Completing the square for HeH₃⁴⁺ as a fork

Nucleus 1 (charge 2) is at (0,0,0); nuclei 2,3 (charge 1) are at height z = 1.5, 0.75 from the z axis, at azimuths 0° and 180°; nucleus 4 (charge 1) is at (0,0,−1.5). They are held fixed. An electron in ℝ³, at distances r₁, …, r₄ from them, has H = −½Δ − 2/r₁ − 1/r₂ − 1/r₃ − 1/r₄ in atomic units. We bound its ground energy E from below by an inequality that holds point by point.

Bounds are rounded outwards (lower ones down, upper ones up). Gaps, and the percentages of them closed, come from the printed numbers.

For any real vector field F, ‖∇ψ + Fψ‖² ≥ 0 shows that E is at least the infimum of W = V + ½div F − ½|F|², V being H's potential. With unit vectors uᵢ pointing away from the nuclei, div uᵢ = 2/rᵢ. So F = 2u₁ + u₂ + u₃ + u₄ cancels V exactly, but reaches |F| = 5 far away and proves only E ≥ −12.5.

The point group C₂v makes the sites within {2,3} equivalent. The distances are
site | to 1 | to 2 | to 3 | to 4
1 | 0 | 1.68 | 1.68 | 1.5
2 | 1.68 | 0 | 1.5 | 3.09
4 | 1.5 | 3.09 | 3.09 | 0

Keep those cusps but let F = Σ fᵢuᵢ weaken with tᵢ = rᵢ/(rᵢ + 1.5). Then V + ½div F = Σ [(fᵢ − Zᵢ)/rᵢ + ½uᵢ·∇fᵢ], Zᵢ being the charges. Tuning the coefficients, and then searching among round ones nearby, gives
f₁ = 2 − 1.7t₁ + 3.2t₁² + 4t₁(t₂+t₃) + 3.3t₁t₄,
f₂ = 1 − 2.6t₂ − 3.4t₂² + 1.1t₂t₁ + 0.1t₂t₃ + 0.7t₂t₄,
f₄ = 1 − 3.6t₄ − 4.9t₄² + 1.5t₄t₁,
and the others by symmetry. Far away every t is 1, so Σ fᵢ = 14.8 + 2×(−3.1) + (−6) = 2.6 and W = −3.38. At some nearer points, in floating point, with W from the two rounded columns before it:
point | all tᵢ | all fᵢ | V + ½div F | ½F² | W
centroid | 0.20 0.47 0.47 0.56 | 2.91 −0.69 −0.69 −2.35 | −2.380 | 1.459 | −3.839
midway 2–3 | 0.50 0.33 0.33 0.67 | 4.38 0.11 0.11 −3.08 | −2.969 | 0.852 | −3.821
midway 1–4 | 0.33 0.61 0.61 0.33 | 3.79 −1.46 −1.46 −0.58 | −2.433 | 1.264 | −3.697
midway 1–2 | 0.36 0.36 0.47 0.60 | 3.71 −0.06 −0.59 −2.63 | −2.801 | 0.900 | −3.701
midway 2–4 | 0.20 0.51 0.56 0.51 | 2.97 −0.88 −1.15 −1.94 | −1.898 | 2.064 | −3.962
At a nucleus W stays finite, but can depend on the direction of approach: −3.98 ± 0.01 at 1, −3.58 ± 0.22 at 2 and −3.58 ± 0.15 at 4. The lowest value that a search finds is −3.995, at the distances 0.73, 1.4, 1.4, 2.0 from the nuclei. Points prove nothing between them, so interval arithmetic covers space, up to symmetry, with about 500000 boxes, and proves W ≥ −4 in all of them and beyond. Hence E ≥ −4.

W is concave in the coefficients, so tuning them is a convex problem. The proved floors below come from unrounded coefficients, tuned with a penalty on their size and a margin far away to spare boxes; the last column is the optimum without those, on sample points and uncertified. If ten million boxes give no proof, the penalty is raised, and the table counts only the last try. Gaps are measured from the top of −3.884 ≤ E ≤ −3.873, which 15 Sturmian shells give in 2.0 s.
terms in fᵢ | coefficients | E ≥ | gap/(−E) | boxes | time | optimum
tᵢ | 3 | −5.68 | 47% | 3000 | 0.3 s | −5.66
up to tᵢ² | 6 | −4.69 | 21% | 10000 | 0.3 s | −4.67
up to tᵢ⁴ | 12 | −4.22 | 9.0% | 200000 | 0.5 s | −4.12
up to tᵢ², tᵢtⱼ | 13 | −3.964 | 2.3% | 2000000 | 5.0 s | −3.960
up to tᵢ³, tᵢtⱼ | 16 | −3.947 | 1.9% | 3000000 | 8.9 s | −3.944
up to tᵢ⁴, tᵢtⱼ, tᵢ²tⱼ, tᵢtⱼ² | 33 | −3.903 | 0.77% | 1000000 | 3.7 s | −3.889

From the optimum −4.67, two more powers of tᵢ close 69% of the gap, and the products tᵢtⱼ instead close 89%. Leaving out one product and its symmetric partners lowers the optimum −3.960 to −4.058 for t₁t₂ (1.68 apart), −4.015 for t₁t₄ (1.5 apart), −3.979 for t₂t₃ (1.5 apart) and −3.978 for t₂t₄ (3.09 apart).